Classical Heisenberg spins on the hexagonal lattice of chains, with J₁, J₂ and J₃

The infinite hexagonal lattice of chains consists of the integer points (x, y, z), with metric R² = 3x² + 3xy + 3y² + 2z². Each site has a classical unit vector S in three dimensions, and H = Σ J Sᵢ·Sⱼ, counting each pair once, with couplings labelled by symmetry class.

class | R² | example | pairs per site
1 | 2 | (0,0,0) to (0,0,1) | 1
2 | 3 | (0,0,0) to (1,0,0) | 3
3 | 5 | (0,0,0) to (1,0,1) | 6

Bound the ground-state energy per site, E₀, for (J₁, J₂, J₃) = (4, 2, 1), (3, 2, 1), (5, −2, −2) and (−4, 2, −1).

The Luttinger–Tisza method relaxes |S| = 1 on every site to ⟨|S|²⟩ = 1 on average. The energy is then a quadratic form in Fourier modes, so E₀ ≥ min λ(k), where λ is Λ = ½ Σ J e^(ik·r), summed over the separations r. Here k·r = ux + vy + wz.
Λ = J₁ cos w + J₂(cos u + cos(u−v) + cos v) + 2J₃(cos u cos w + cos u cos v cos w + sin u sin v cos w + cos v cos w)

Symmetric points of the zone give:
k₁ = (0°, 0°, 0°): J₁ + 3J₂ + 6J₃
k₂ = (180°, 0°, 0°): J₁ − J₂ − 2J₃
k₃ = (0°, 0°, 180°): 3J₂ − J₁ − 6J₃
k₄ = (120°, −120°, 0°): (2J₁ − 3J₂ − 6J₃)/2
k₅ = (180°, 0°, 180°): 2J₃ − J₁ − J₂
k₆ = (−120°, 120°, 180°): (6J₃ − 2J₁ − 3J₂)/2

For (4, 2, 1), in terms of each class's mean C = ⟨Sᵢ·Sⱼ⟩, the energy per site is E = 4C₁ + 6C₂ + 6C₃ ≥ −16. A squared sum of the spins a, b, c, … of a cluster is never negative, and averaging it over the cluster's symmetry images constrains these means. Brackets give the classes of its pairs.
On the 6-site cluster a (0,0,0), b (1,0,0), c (0,1,0), d (0,0,1), e (1,0,1), f (0,1,1) [ad, be, cf in class 1; ab, ac, bc, de, df, ef in 2; ae, af, bd, bf, cd, ce in 3], ⟨|a + b + c + d + e + f|²⟩ = 6 + 6C₁ + 12C₂ + 12C₃, so L₁ = 1 + C₁ + 2C₂ + 2C₃ ≥ 0. So E + 4 = 3L₁ + (1 + C₁) ≥ 0.
In floating point, λ = 16, 0, −4, −2, −4, −4 at the symmetric points. The least found is −4, at k₃, k₅ and k₆.
Collinear spins at azimuth k·r on the site at r, with k = (180°, 0°, 180°), all at polar angle 90° (as whenever none is given), have C = (−1, −1/3, 1/3) and E = −4. So E₀ = −4. Relative to the size of the upper bound, the gaps were 300% (bonds) and 0 (squares). The lower bound used only ⟨|S|²⟩ = 1, so it holds for every mode. The uniform mode has eigenvalue 16, so at magnetization M, E ≥ −4 + 20M², and a field h ≥ 40, which adds −hM, saturates the spins.

For (3, 2, 1), E = 3C₁ + 6C₂ + 6C₃ ≥ −15. Better, E + 3 = 3L₁ ≥ 0.
Here λ = 15, −1, −3, −3, −3, −3 at the symmetric points. The least found is −3, at k₃, k₄, k₅ and k₆.
Collinear spins with k = (0°, 0°, 180°) have C = (−1, 1, −1) and E = −3. So E₀ = −3. The gaps were 400% (bonds) and 0 (squares).

For (5, −2, −2), E = 5C₁ − 6C₂ − 12C₃ ≥ −23.
On the rectangle a (0,0,0), b (1,0,0), c (0,0,1), d (1,0,1) [ac, bd in 1; ab, cd in 2; ad, bc in 3], ⟨|a − b + c − d|²⟩ = 4 + 4C₁ − 4C₂ − 4C₃, so L₂ = 1 + C₁ − C₂ − C₃ ≥ 0. So E + 13 = 5L₂ + (1 − C₂) + 7(1 − C₃) ≥ 0.
Here λ = −13, 11, 1, 14, −7, −8 at the symmetric points. The least found is −13, at k₁.
Collinear spins with k = (0°, 0°, 0°) have C = (1, 1, 1) and E = −13. So E₀ = −13. The gaps were 77% (bonds) and 0 (squares).

For (−4, 2, −1), E = −4C₁ + 6C₂ − 6C₃ ≥ −16.
On the sites of L₁, ⟨|a + b + c − d − e − f|²⟩ = 6 − 6C₁ + 12C₂ − 12C₃, so L₃ = 1 − C₁ + 2C₂ − 2C₃ ≥ 0. So E + 4 = 3L₃ + (1 − C₁) ≥ 0.
Here λ = −4, −4, 16, −4, 0, −2 at the symmetric points. The least found is −4, at k₁, k₂ and k₄.
Collinear spins with k = (180°, 0°, 0°) have C = (1, −1/3, −1/3) and E = −4. So E₀ = −4. The gaps were 300% (bonds) and 0 (squares).